A local average in the two-species Widom–Rowlinson gas on the bilayer kagome lattice

The infinite bilayer kagome lattice has sites A to F in each cell (x,y). The bonds are A–B, A–C, A–C(−1,0), A–E, A–E(0,−1), B–D, B–D(−1,0), B–F, B–F(0,−1), C–D, C–E, C–E(1,−1), D–F, D–F(1,−1), E–F and their translates, where a bare letter means cell 0. Each site is empty (0, with n = 0) or holds a particle a or b (n = 1). cᵢⱼ is 1 for two particles of different species and otherwise 0. The Boltzmann weight has a factor (1 − cᵢⱼ) for each bond and (2/3)^nᵢ for each site. Bound ⟨nᵢ⟩ on site F, averaged over the lattice's symmetries, in any periodic Gibbs state.

Bounds are rounded outwards (lower ones down, upper ones up), and the gaps between them come from the printed numbers.

Averaging over lattice symmetries and permuting the species keeps a state Gibbs. In a Gibbs state any finite set of free sites has Boltzmann probabilities given its boundary (the Dobrushin–Lanford–Ruelle equations), but the boundary's distribution is unknown. So any quantity's average lies between its least and greatest conditional mean, and terms that average to zero by symmetry may be added to it first. The tables give these conditional means, with one boundary state for each distinct row of means, and in each ⟨X⟩ is the wanted average. Boundary states that break an exclusion, or leave the free sites no allowed state, cannot occur and are left out.

Let site 0 = A be free, with the boundary 1 = B, 2 = C, 3 = C(−1,0), 4 = E, 5 = E(0,−1). Take X = n₀, Y = (n₁ + n₂ + n₃ + n₄ + n₅)/5, V = (n₀n₂ + n₀n₃ + n₀n₄ + n₀n₅)/4 and W = (n₂n₄ + n₃n₅)/2. By symmetry ⟨X⟩ = ⟨Y⟩ and ⟨V⟩ = ⟨W⟩.
boundary | odds 0:a:b | X | Y | V | W | X − (10/17)(X − Y) + (4/17)(V − W) | X − (1/5)(X − Y) + (1/10)(V − W)
00000 | 3:2:2 | 4/7 | 0 | 0 | 0 | 4/17 | 0.457
0000a | 3:2:0 | 2/5 | 1/5 | 1/10 | 0 | 0.306 | 0.370
000aa | 3:2:0 | 2/5 | 2/5 | 1/5 | 0 | 0.447 | 0.420
000ab | 1:0:0 | 0 | 2/5 | 0 | 0 | 4/17 | 0.080
00a0a | 3:2:0 | 2/5 | 2/5 | 1/5 | 1/2 | 0.329 | 0.370
00aaa | 3:2:0 | 2/5 | 3/5 | 3/10 | 1/2 | 0.471 | 0.420
00aba | 1:0:0 | 0 | 3/5 | 0 | 1/2 | 4/17 | 0.070
0aaaa | 3:2:0 | 2/5 | 4/5 | 2/5 | 1 | 0.494 | 0.420
0abab | 1:0:0 | 0 | 4/5 | 0 | 1 | 4/17 | 0.060
a0000 | 3:2:0 | 2/5 | 1/5 | 0 | 0 | 0.282 | 0.360
a000a | 3:2:0 | 2/5 | 2/5 | 1/10 | 0 | 0.424 | 0.410
a00aa | 3:2:0 | 2/5 | 3/5 | 1/5 | 0 | 0.565 | 23/50
a00ab | 1:0:0 | 0 | 3/5 | 0 | 0 | 0.353 | 0.120
a0a0a | 3:2:0 | 2/5 | 3/5 | 1/5 | 1/2 | 0.447 | 0.410
a0aaa | 3:2:0 | 2/5 | 4/5 | 3/10 | 1/2 | 0.588 | 23/50
a0aba | 1:0:0 | 0 | 4/5 | 0 | 1/2 | 0.353 | 0.110
aaaaa | 3:2:0 | 2/5 | 1 | 2/5 | 1 | 0.612 | 23/50
aabab | 1:0:0 | 0 | 1 | 0 | 1 | 0.353 | 0.100
X − (10/17)(X − Y) + (4/17)(V − W) is least at 00000, 000ab and two other rows, so ⟨X⟩ ≥ 4/17. X − (1/5)(X − Y) + (1/10)(V − W) is greatest at a00aa, a0aaa and aaaaa, so ⟨X⟩ ≤ 23/50.

Let sites 0 = A and 1 = B be free, with the boundary 2 = C, 3 = C(−1,0), 4 = E, 5 = E(0,−1), 6 = D, 7 = D(−1,0), 8 = F, 9 = F(0,−1). Take X = (n₀ + n₁)/2 and Y = (n₂ + n₃ + n₄ + n₅ + n₆ + n₇ + n₈ + n₉)/8. By symmetry ⟨X⟩ = ⟨Y⟩.
boundary | odds 00:0a:0b:a0:aa:b0:bb | X | Y | X − (33/67)(X − Y) | X − (1/12)(X − Y)
00000000 | 9:6:6:6:4:6:4 | 20/41 | 0 | 0.248 | 0.447
0000000a | 9:6:0:6:4:6:0 | 13/31 | 1/8 | 0.274 | 0.395
000000aa | 9:6:0:6:4:6:0 | 13/31 | 1/4 | 0.336 | 0.405
000000ab | 3:0:0:2:0:2:0 | 2/7 | 1/4 | 0.268 | 0.283
00000aaa | 9:6:0:6:4:6:0 | 13/31 | 3/8 | 0.398 | 0.416
00000aba | 3:0:0:2:0:2:0 | 2/7 | 3/8 | 0.330 | 0.293
0000aaaa | 9:6:0:6:4:6:0 | 13/31 | 1/2 | 0.459 | 0.426
0000abab | 3:0:0:2:0:2:0 | 2/7 | 1/2 | 0.391 | 0.304
000a000a | 9:6:0:6:4:0:0 | 2/5 | 1/4 | 0.326 | 0.388
000a00aa | 9:6:0:6:4:0:0 | 2/5 | 3/8 | 0.388 | 0.398
000a00ba | 3:0:0:2:0:0:0 | 1/5 | 3/8 | 0.286 | 0.215
000a0aaa | 9:6:0:6:4:0:0 | 2/5 | 1/2 | 0.449 | 0.408
000a0aba | 3:0:0:2:0:0:0 | 1/5 | 1/2 | 0.348 | 0.225
000aaaaa | 9:6:0:6:4:0:0 | 2/5 | 5/8 | 0.511 | 0.419
000ababa | 3:0:0:2:0:0:0 | 1/5 | 5/8 | 0.409 | 0.235
00aaaaaa | 9:6:0:6:4:0:0 | 2/5 | 3/4 | 0.572 | 0.429
00ab00ab | 1:0:0:0:0:0:0 | 0 | 1/2 | 33/134 | 0.042
00ab0bab | 1:0:0:0:0:0:0 | 0 | 5/8 | 0.308 | 0.052
00ababab | 1:0:0:0:0:0:0 | 0 | 3/4 | 0.369 | 0.063
0a0ababa | 3:0:0:2:0:0:0 | 1/5 | 3/4 | 0.471 | 0.246
0aaaaaaa | 9:6:0:6:4:0:0 | 2/5 | 7/8 | 0.634 | 0.440
0abababa | 1:0:0:0:0:0:0 | 0 | 7/8 | 0.431 | 0.073
aaaaaaaa | 9:6:0:6:4:0:0 | 2/5 | 1 | 0.696 | 9/20
abababab | 1:0:0:0:0:0:0 | 0 | 1 | 0.493 | 0.083
X − (33/67)(X − Y) is least at 00ab00ab, so ⟨X⟩ ≥ 33/134. X − (1/12)(X − Y) is greatest at aaaaaaaa, so ⟨X⟩ ≤ 9/20.

Using every such identity gives a linear program for the boundary states' probabilities. Each row below adds one set of free sites, which replaces any that it contains. Gaps are relative to |⟨nᵢ⟩|, which is 0.345 at the Monte Carlo estimate.
region added | unknowns | ⟨nᵢ⟩ ≥ | ⟨nᵢ⟩ ≤ | gap | time
each single site | 29 | 0.235 | 0.449 | 62% | <0.01 s
C(−1,0), A | 275 | 0.277 | 0.410 | 39% | 0.05 s
A, B | 380 | 0.296 | 0.410 | 33% | 0.09 s
E(0,−1), C(−1,0), A | 576 | 0.300 | 0.410 | 32% | 0.2 s

In row 2, the range is [0.000, 0.488] from one region and its own symmetries alone, [0.246, 0.449] with identities between single sites and [0.273, 0.420] with those between pairs. The largest shifts, in total variation, that each neighbour alone can cause in a site's distribution sum to as much as 5×2/5 = 2.00, so Dobrushin's criterion does not apply. With the weight (2/3)^(nᵢ) changed to w^(nᵢ), row 2 gives [0.222, 0.275] at w = 1/3, [0.255, 0.349] at w = 1/2, [0.290, 0.452] at w = 4/5 and [0.296, 0.473] at w = 7/8.